Ground-state bootstrap of an anharmonic well in a magnetic field

A spinless particle of unit mass and charge moves in ℝ², with ħ = 1, in a uniform field B = 2 across the plane. H = ½(p − A)² + V, with A = ½B(−y, x) and
  V = 2x² + x⁴ + 2y² + 0.1y⁴ + 0.5x²y² − 0.5x³.
Bound the ground energy E₀ on both sides.

Bounds, including those on V and trial energies, are rounded outwards (lower ones down, upper ones up). Widths, growth factors and percentages come from the printed numbers, and keep two significant digits.

Expanded,
  H = 0.5p_x² + 0.5p_y² − xp_y + yp_x + x⁴ + 0.5x²y² + 0.1y⁴ − 0.5x³ + 2.5x² + 2.5y².
Means are averaged over the symmetry y → −y with complex conjugation. The equations of motion are
  i[H, x] = p_x + y
  i[H, y] = p_y − x
  i[H, p_x] = p_y − 4x³ − xy² + 1.5x² − 5x
  i[H, p_y] = −p_x − x²y − 0.4y³ − 5y
and stationarity gives
  O = y: ⟨p_y⟩ − ⟨x⟩ = 0
  O = p_x: ⟨p_y⟩ − 4⟨x³⟩ − ⟨xy²⟩ + 1.5⟨x²⟩ − 5⟨x⟩ = 0
  O = xy: ⟨xp_y⟩ + ⟨yp_x⟩ − ⟨x²⟩ + ⟨y²⟩ = 0
  O = xp_x: ⟨p_x²⟩ + ⟨xp_y⟩ + ⟨yp_x⟩ − 4⟨x⁴⟩ − ⟨x²y²⟩ + 1.5⟨x³⟩ − 5⟨x²⟩ = 0
  O = yp_y: ⟨p_y²⟩ − ⟨xp_y⟩ − ⟨yp_x⟩ − ⟨x²y²⟩ − 0.4⟨y⁴⟩ − 5⟨y²⟩ = 0
No operator lowers the ground energy, so ⟨O†[H, O]⟩ ≥ 0:
  O = x − iy: −⟨xp_y⟩ + ⟨yp_x⟩ + ⟨x²⟩ + ⟨y²⟩ + 1 ≥ 0
  O = p_x + ip_y: −⟨p_x²⟩ − ⟨p_y²⟩ + 4⟨x³p_y⟩ − ⟨x²yp_x⟩ + ⟨xy²p_y⟩ − 0.4⟨y³p_x⟩ − 1.5⟨x²p_y⟩ + 5⟨xp_y⟩ − 5⟨yp_x⟩ + 6.5⟨x²⟩ + 1.1⟨y²⟩ − 1.5⟨x⟩ + 5 ≥ 0
  O = p_x − ip_y: ⟨p_x²⟩ + ⟨p_y²⟩ − 4⟨x³p_y⟩ + ⟨x²yp_x⟩ − ⟨xy²p_y⟩ + 0.4⟨y³p_x⟩ + 1.5⟨x²p_y⟩ − 5⟨xp_y⟩ + 5⟨yp_x⟩ + 6.5⟨x²⟩ + 1.1⟨y²⟩ − 1.5⟨x⟩ + 5 ≥ 0
  O = p_x − ix: −⟨p_x²⟩ + ⟨xp_y⟩ − ⟨yp_x⟩ − 4⟨x⁴⟩ − ⟨x²y²⟩ + 1.5⟨x³⟩ + ⟨x²⟩ + 0.5⟨y²⟩ − 1.5⟨x⟩ + 3 ≥ 0
  O = p_y − iy: −⟨p_y²⟩ + ⟨xp_y⟩ − ⟨yp_x⟩ − ⟨x²y²⟩ − 0.4⟨y⁴⟩ + 0.5⟨x²⟩ − 4.4⟨y²⟩ + 3 ≥ 0
Products of x and p are Weyl-ordered.

The lowest Landau level and V ≥ −0.001, which a sum of squares proves, give E₀ ≥ 0.999. With mixed moments, H equals 2.29 + v†Gv, where the positive pivots of G's Gaussian elimination show that it is a sum of squares:
  v = (p_y, ip_x, y², x², iy, x, 1), G = [0.5, −0.2112, 0, 0, −1.149, −0.5, 0; −0.2112, 0.5, 0.00945, −0.0642, 0.5, 1.222, −0.03563; 0, 0.00945, 0.1, 0.25, 0.0003, 0, −0.07356; 0, −0.0642, 0.25, 1, −0.0023, −0.25, −0.2498; −1.149, 0.5, 0.0003, −0.0023, 2.64712, 1.185, −0.0013; −0.5, 1.222, 0, −0.25, 1.185, 2.9996, −0.0642; 0, −0.03563, −0.07356, −0.2498, −0.0013, −0.0642, 0.081], pivots ≈ 0.50, 0.41, 0.10, 0.36, 0.0062, 0.0038, 0.010
So E₀ ≥ 2.29.

By themselves, squares O†O with O above weight 2 add nothing, since their leading terms can't cancel. They count in the rows that impose both ⟨O†O⟩ ≥ 0 and ⟨O†[H, O]⟩ ≥ 0. The weights are 1 for x and y and 2 for each momentum. The table has the least and greatest ⟨H⟩ that the constraints allow, for all O up to a weight, from exactly checked semidefinite duals. The width between them is relative to E₀ − min V ≈ 2.38.

constraints | free moments | lower | upper | width | seconds
squares only | 16 | 2.302 | none | — | 0.01
both, weight 2 | 13 | 2.302 | 2.51 | 0.087 | 0.03
both, weight 3 | 27 | 2.38329 | 2.3861 | 0.0012 | 0.07
both, weight 4 | 43 | 2.38346536 | 2.3834669 | 6.5×10⁻⁷ | 0.3

A trial state with 46 oscillator states a mode gives E₀ ≤ 2.38346559. With constraints left out at weight 3, each bound's distance from the opposite end of the best interval, [2.38346536, 2.38346559], grows by the factor in brackets:

restriction | lower | upper
momenta appear in no product | 2.3821 (×7.8) | 2.51 (×48)
no O above weight 2 mixes variables | 2.3808 (×15) | 2.3881 (×1.8)
⟨O†[H, O]⟩ ≥ 0 only to weight 2, stationarity kept | 2.302 (×460) | 2.51 (×48)
⟨O†O⟩ only to weight 2 | 2.329 (×310) | 2.51 (×48)

With ⟨H⟩ at most the trial state's energy, the constraints bound other means, beside uncertified values.

mean of | certified at weight 3 | an optimum with squares only
L = xp_y − yp_x | [0.00457, 0.00472] | 0.0026
x² + y² | [0.40345, 0.40366] | 0.43
x | [0.04139, 0.04213] | 0.046
x² − y² | [−0.03165, −0.03132] | −0.012
(x² + y²)² | [0.3206, 0.3222] | 0.18

The trial states (x + iy)ᵐ exp(−(x² + y²)/4v) have energies
  m = 0: 0.25/v + 5v + 3.8v² ≤ 2.402 at v = 0.2
  m = 1: 0.5/v − 1 + 10v + 11.4v² ≤ 3.944 at v = 0.19
At B = 0, weight 3 and a trial state put the ground energy in [2.17593, 2.17623], so the diamagnetic shift is in [0.207235, 0.207536]. Keeping the zero-field state adds B²⟨x² + y²⟩/8 ≈ 0.2183, which is 5.2% above the shift's upper bound. In other fields, at weight 3:

B | E₀ | ⟨xp_y − yp_x⟩
1 | [2.2293, 2.2334] | [0.0024, 0.0033]
3 | [2.6221, 2.6239] | [0.0058, 0.0067]
4 | [2.92694, 2.92793] | [0.0065, 0.0072]